Ground-state bootstrap of a soft mode with three components

On the whole of ℝ³, with ħ = 1, H = ½(p_x² + p_y² + p_z²) + V and
  V = 3(x² + y² + z²) + 0.5(x² + y² + z²)² + 3(x²y² + x²z² + y²z²) − xy.
Bound the ground energy E₀ on both sides.

Bounds, including derived ones, are rounded outwards (lower ones down, upper ones up). Widths and growth factors come from the printed numbers, and keep two significant digits.

Expanded, V = 0.5x⁴ + 4x²y² + 4x²z² + 0.5y⁴ + 4y²z² + 0.5z⁴ + 3x² − xy + 3y² + 3z². The ground state is invariant under z → −z, (x, y) → (−x, −y) and (x, y) → (y, x). The partial derivatives of V are
  V_x = 2x³ + 8xy² + 8xz² + 6x − y
  V_y = 8x²y + 2y³ + 8yz² − x + 6y
  V_z = 8x²z + 8y²z + 2z³ + 6z
Stationarity, ⟨[H, O]⟩ = 0, gives
  O = xp_x: ⟨p_x²⟩ = 2⟨x⁴⟩ + 8⟨x²y²⟩ + 8⟨x²z²⟩ + 6⟨x²⟩ − ⟨xy⟩
  O = zp_z: ⟨p_z²⟩ = 8⟨x²z²⟩ + 8⟨y²z²⟩ + 2⟨z⁴⟩ + 6⟨z²⟩
So E₀ = ⟨ε⟩, with ε = 1.5x⁴ + 12x²y² + 12x²z² + 1.5y⁴ + 12y²z² + 1.5z⁴ + 6x² − 2xy + 6y² + 6z².

Every state has ⟨O†O⟩ ≥ 0, and the ground state also has ⟨O†[H, O]⟩ ≥ 0, as O cannot lower its energy. For O = ∂_x + W, with a polynomial W, these are ⟨P⟩ ≥ 0 and ⟨N⟩ ≥ 0, where
  P = xV_x + W² − W_x, N = ½V_xx − 2WV_x + 0.5|∇W|², and likewise in the other variables.

From below:
  O = ∂_x + 2.7x − 0.2y: P₁ = 2x⁴ + 8x²y² + 8x²z² + 13.29x² − 2.08xy + 0.04y² − 2.7
  O = ∂_y − 0.2x + 2.7y: P₂ = 8x²y² + 2y⁴ + 8y²z² + 0.04x² − 2.08xy + 13.29y² − 2.7
  O = ∂_z + 2.7z: P₃ = 8x²z² + 8y²z² + 2z⁴ + 13.29z² − 2.7
  ε − 0.5P₁ − 0.5P₂ − 0.5P₃ = 0.5x⁴ + 4x²y² + 4x²z² + 0.5y⁴ + 4y²z² + 0.5z⁴ − 0.665x² + 0.08xy − 0.665y² − 0.645z² + 4.05
This equals 3.81 + Σ vᵀGv, where the positive pivots of G's Gaussian elimination show that it is a sum of squares:
  v = (z², y², xy, x², 1), G = [0.5, 0.475, −0.06, 0.475, −0.3225; 0.475, 0.5, 0, 0.493, −0.3325; −0.06, 0, 3.014, 0, 0.04; 0.475, 0.493, 0, 0.5, −0.3325; −0.3225, −0.3325, 0.04, −0.3325, 0.24], pivots ≈ 0.50, 0.049, 2.9, 0.013, 0.017
  v = (yz, xz), G = [3.05, 0.06; 0.06, 3.05], pivots ≈ 3.1, 3.0
Hence E₀ ≥ 3.81.

From above:
  O = ∂_x + 3.3x: N₄ = −13.2x⁴ − 52.8x²y² − 52.8x²z² − 36.6x² + 6.6xy + 4y² + 4z² + 8.445
  O = ∂_y + 3.3y: N₅ = −52.8x²y² − 13.2y⁴ − 52.8y²z² + 4x² + 6.6xy − 36.6y² + 4z² + 8.445
  O = ∂_z + 3.3z: N₆ = −52.8x²z² − 52.8y²z² − 13.2z⁴ + 4x² + 4y² − 36.6z² + 8.445
  −ε − 0.17N₄ − 0.17N₅ − 0.17N₆ = 0.744x⁴ + 5.952x²y² + 5.952x²z² + 0.744y⁴ + 5.952y²z² + 0.744z⁴ − 1.138x² − 0.244xy − 1.138y² − 1.138z² − 4.30695
This equals −4.77 + Σ vᵀGv:
  v = (z², y², xy, x², 1), G = [0.744, 0.726, 0.2, 0.726, −0.569; 0.726, 0.744, 0, 0.73, −0.569; 0.2, 0, 4.492, 0, −0.122; 0.726, 0.73, 0, 0.744, −0.569; −0.569, −0.569, −0.122, −0.569, 0.46305], pivots ≈ 0.74, 0.036, 3.4, 0.021, 0.020
  v = (yz, xz), G = [4.5, −0.2; −0.2, 4.5], pivots ≈ 4.5, 4.5
Hence E₀ ≤ 4.77.

Give weight 1 to x, y and z and weight 2 to each momentum. Both conditions, for all O up to a total weight, and stationarity, for products of two such O, form a semidefinite program in the moments. Its least and greatest ⟨H⟩ bound E₀, and its duals are checked exactly. The width between the bounds is relative to the zero-point energy, E₀ − min V ≈ 4.19.

constraints | free moments | lower | upper | width | seconds
⟨V⟩ with position moments only | 9 | −0.0001 | none | — | 0.04
weight 2, without ⟨O†[H, O]⟩ ≥ 0 | 9 | 3.83 | none | — | 0.05
weight 2 (13 operators) | 9 | 3.83 | 4.74 | 0.22 | 0.09
weight 3 (32 operators) | 22 | 4.19120 | 4.207 | 0.0038 | 0.2
weight 4 (71 operators) | 43 | 4.1920342 | 4.192113 | 1.9×10⁻⁵ | 0.6
weight 5 (140 operators) | 81 | 4.19203712 | 4.19203719 | 1.7×10⁻⁸ | 2

Trial states give E₀ ≤ 4.205 (Hartree product) and E₀ ≤ 4.19203714 (24 oscillator states a variable). The bootstrap's upper bound passes the first at weight 4.

With constraints left out at weight 3, each bound's distance from the opposite end of the best interval, [4.19203712, 4.19203714], grows by the factor in brackets:

restriction | lower | upper
no O above weight 2 mixes variables | 3.93 (×310) | 4.57 (×25)
no O above weight 2 mixes three variables | 4.19120 (×1.0) | 4.207 (×1.0)
⟨O†O⟩ only without momenta | 2.34 (×2200) | 4.60 (×27)
⟨O†[H, O]⟩ ≥ 0 only to weight 2, stationarity kept | 3.83 (×430) | 4.74 (×37)
no O of weight 3 acts on x or y | 3.87 (×380) | 4.69 (×33)

The same constraints bound other means. The further columns are uncertified.

mean of | certified at weight 3 | a loose optimum at weight 2, without ⟨O†[H, O]⟩ ≥ 0 | Hartree product state
x² | [0.1622, 0.1640] | 0.19 | 0.16
z² | [0.1615, 0.1637] | 0.19 | 0.16
xy | [0.0068, 0.0086] | 0.012 | 0 within 10⁻⁴
y²z² | [0.0248, 0.0263] | 0 within 10⁻⁴ | 0.026
x⁴ | [0.0789, 0.0845] | 0.11 | 0.077
p_x² | [1.5363, 1.5454] | 1.33 | 1.55

The covariance of x and y is in [0.0068, 0.0086], so they are correlated. The variance of x is at least 0.162, so the dipole sum rule makes its polarizability at least 4 × 0.162² ≥ 0.104. The harmonic approximation min V + ½Σω, with min V ≈ 0 and ω ≈ 2.24, 2.45, 2.65, gives 3.67, which is provably too low.